Three lower bounds compared for a three-term power-law potential in three dimensions

(a) A particle in three dimensions has H = −∇² + V with V = r²/2 + r/4 + 2/r² (ħ²/2m = 1). E₀ is its lowest energy. Bound E₀ by a solvable potential, by a factorization and by Temple's inequality.
(b) As in (a), with V = r²/2 + 9r + 2/r².

Bounds are rounded outwards (lower ones down, upper ones up), and energy variances are rounded up. Gaps, percentages and ratios of misses come from the rounded numbers as printed.

(a) The ground state has no node, so work among radial states. Here ∇²ψ = ψ″ + 2ψ′/r, with weight r².

The isotonic potential V₀ = 49r²/100 + 2/r² has levels eₙ = (7/10)(4n + 5). Since
  V − V₀ = r²/100 + r/4 ≥ 0
min–max gives E₀ ≥ 7/2.

For real W(r), integrating ‖ψ′ + Wψ‖² by parts gives H = A†A + U, with A = d/dr + W and U = V + div W − W², where div W = W′ + 2W/r (it is enough to treat ψ that vanish near r = 0). As A†A ≥ 0, E₀ ≥ inf U, and a number lies under U if the difference can be written with no negative term. With W = br + a/r, U = (1/2 − b²)r² + r/4 + 3b − 2ab + (−a² + a + 2)/r², and inf U is largest near a = −0.882 and b = 0.707. For W = 7r/10 − 17/(20r),
  div W = 21/10 − 17/(20r²) and W² = 49r²/100 − 119/100 + 289/(400r²)
  U = r²/100 + r/4 + 329/100 + 171/(400r²)
  r²(U − 31/8) = r⁴/100 + r³/4 − 117r²/200 + 171/400 = (r − 3/2)²(r²/100 + 7r/25 + 3/100) + (81/400)(r − 4/3)² ≥ 0
so E₀ ≥ 31/8 = 3.875.

Let E₁ be the next level in this sector. The isotonic potential V₀ = 49r²/100 + 171/(100r²) has levels eₙ = (7/10)(4n + 24/5). Since
  r²(V − V₀ − 1/2) = r⁴/100 + r³/4 − r²/2 + 29/100 = (r − 5/4)²(r²/100 + 11r/40 + 11/64) + 549/25600 ≥ 0
min–max gives E₁ ≥ 154/25 + 1/2 = 333/50 > 13/2. If E₁ ≥ ρ, then (H − E₀)(H − ρ) ≥ 0, so a state of mean energy η < ρ and variance σ² gives Temple's bounds η − σ²/(ρ − η) ≤ E₀ ≤ η.

For ψ = (1 + 6r)φ with φ = r e^(−2r), (H − 4)ψ = (3r³ + 2r² − 191r/4 + 64 − 16/r)φ. Averaging over the normalized φ², ⟨rⁿ⁺¹⟩/⟨rⁿ⟩ = (n + 5)/4, so ⟨1/r²⟩ = 4/3, ⟨1/r⟩ = 1, ⟨r⟩ = 5/4, ⟨r²⟩ = 15/8, ⟨r³⟩ = 105/32, ⟨r⁴⟩ = 105/16, ⟨r⁵⟩ = 945/64 and ⟨r⁶⟩ = 4725/128. Then
  ‖ψ‖² = ⟨36r² + 12r + 1⟩ = 135/2 + 15 + 1 = 167/2
  (ψ, (H − 4)ψ) = ⟨18r⁴ + 15r³ − 569r²/2 + 1345r/4 − 32 − 16/r⟩ = 945/8 + 1575/32 − 8535/16 + 6725/16 − 32 − 16 = 199/32
  ‖(H − 4)ψ‖² = ⟨9r⁶ + 12r⁵ − 565r⁴/2 + 193r³ + 39041r²/16 − 6176r + 5624 − 2048/r + 256/r²⟩ = 42525/128 + 2835/16 − 59325/32 + 20265/32 + 585615/128 − 7720 + 5624 − 2048 + 1024/3 = 5879/96
so η = 4 + (199/32)/(167/2) = 10887/2672 and σ² = (5879/96)/(167/2) − (199/2672)² < 0.728. Thus E₀ ≥ 10887/2672 − 0.728/(13/2 − 10887/2672) > 3.774.

So 3.875 ≤ E₀ ≤ 4.075, a gap of 12% of the zero-point energy (1.63). Numerically (uncertified) E₀ ≈ 3.9758. On the same scale the lower bounds 3.500, 3.875 and 3.774 miss it by 29%, 6.2% and 12%, and the upper by 6.1%. Here the factorization comes 0.2018/0.1008 ≈ 2.0 times closer than Temple's inequality.

(b) The Kratzer potential V₀ = 2/r² − 8/r has levels eₙ = −16/(n + 2)². Since
  r(V − V₀ − 139/8) = r³/2 + 9r² − 139r/8 + 8 = (1/2)r(r − 1)² + 10(r − 143/160)² + 31/2560 ≥ 0
min–max gives E₀ ≥ −4 + 139/8 = 107/8.

With W = kr + b + a/r, U = (1/2 − k²)r² + (9 − 2bk)r − 2ak − b² + 3k + (2b − 2ab)/r + (−a² + a + 2)/r², and inf U is largest near a = −1.00, b = 1.49 and k = 0.708. For W = 2r/3 + 5/3 − 1/r,
  div W = 2 + 10/(3r) − 1/r² and W² = 4r²/9 + 20r/9 + 13/9 − 10/(3r) + 1/r²
  U = r²/18 + 61r/9 + 5/9 + 20/(3r)
  r(U − 14) = r³/18 + 61r²/9 − 121r/9 + 20/3 = (r − 1)²(r/18 + 157/24) + (25/72)(r − 3/5)² ≥ 0
so E₀ ≥ 14.

The Kratzer potential V₀ = 2/r² − 16/r has levels eₙ = −64/(n + 2)². Since
  r(V − V₀ − 124/5) = r³/2 + 9r² − 124r/5 + 16 = (r − 5/4)²(r/2 + 256/25) + r²/100 + 3r/160 ≥ 0
min–max gives E₁ ≥ −64/9 + 124/5 = 796/45 > 53/3.

For ψ = (1 + 6r)φ with φ = r e^(−3r), (H − 15)ψ = (3r³ + 109r²/2 − 135r + 84 − 12/r)φ. Averaging over the normalized φ², ⟨rⁿ⁺¹⟩/⟨rⁿ⟩ = (n + 5)/6, so ⟨1/r²⟩ = 3, ⟨1/r⟩ = 3/2, ⟨r⟩ = 5/6, ⟨r²⟩ = 5/6, ⟨r³⟩ = 35/36, ⟨r⁴⟩ = 35/27, ⟨r⁵⟩ = 35/18 and ⟨r⁶⟩ = 175/54. Then
  ‖ψ‖² = ⟨36r² + 12r + 1⟩ = 30 + 10 + 1 = 41
  (ψ, (H − 15)ψ) = ⟨18r⁴ + 330r³ − 1511r²/2 + 369r + 12 − 12/r⟩ = 70/3 + 1925/6 − 7555/12 + 615/2 + 12 − 18 = 193/12
  ‖(H − 15)ψ‖² = ⟨9r⁶ + 327r⁵ + 8641r⁴/4 − 14211r³ + 27309r² − 23988r + 10296 − 2016/r + 144/r²⟩ = 175/6 + 3815/6 + 302435/108 − 55265/4 + 45515/2 − 19990 + 10296 − 3024 + 432 = 6511/54
so η = 15 + (193/12)/41 = 7573/492 and σ² = (6511/54)/41 − (193/492)² < 2.79. Thus E₀ ≥ 7573/492 − 2.79/(53/3 − 7573/492) > 14.16.

So 14.16 ≤ E₀ ≤ 15.40, a gap of 27% of the zero-point energy (4.58). Numerically (uncertified) E₀ ≈ 15.165. On the same scale the lower bounds 13.37, 14.00 and 14.16 miss it by 39%, 25% and 22%, and the upper by 5.1%. Here Temple's inequality comes 1.165/1.005 ≈ 1.2 times closer than the factorization.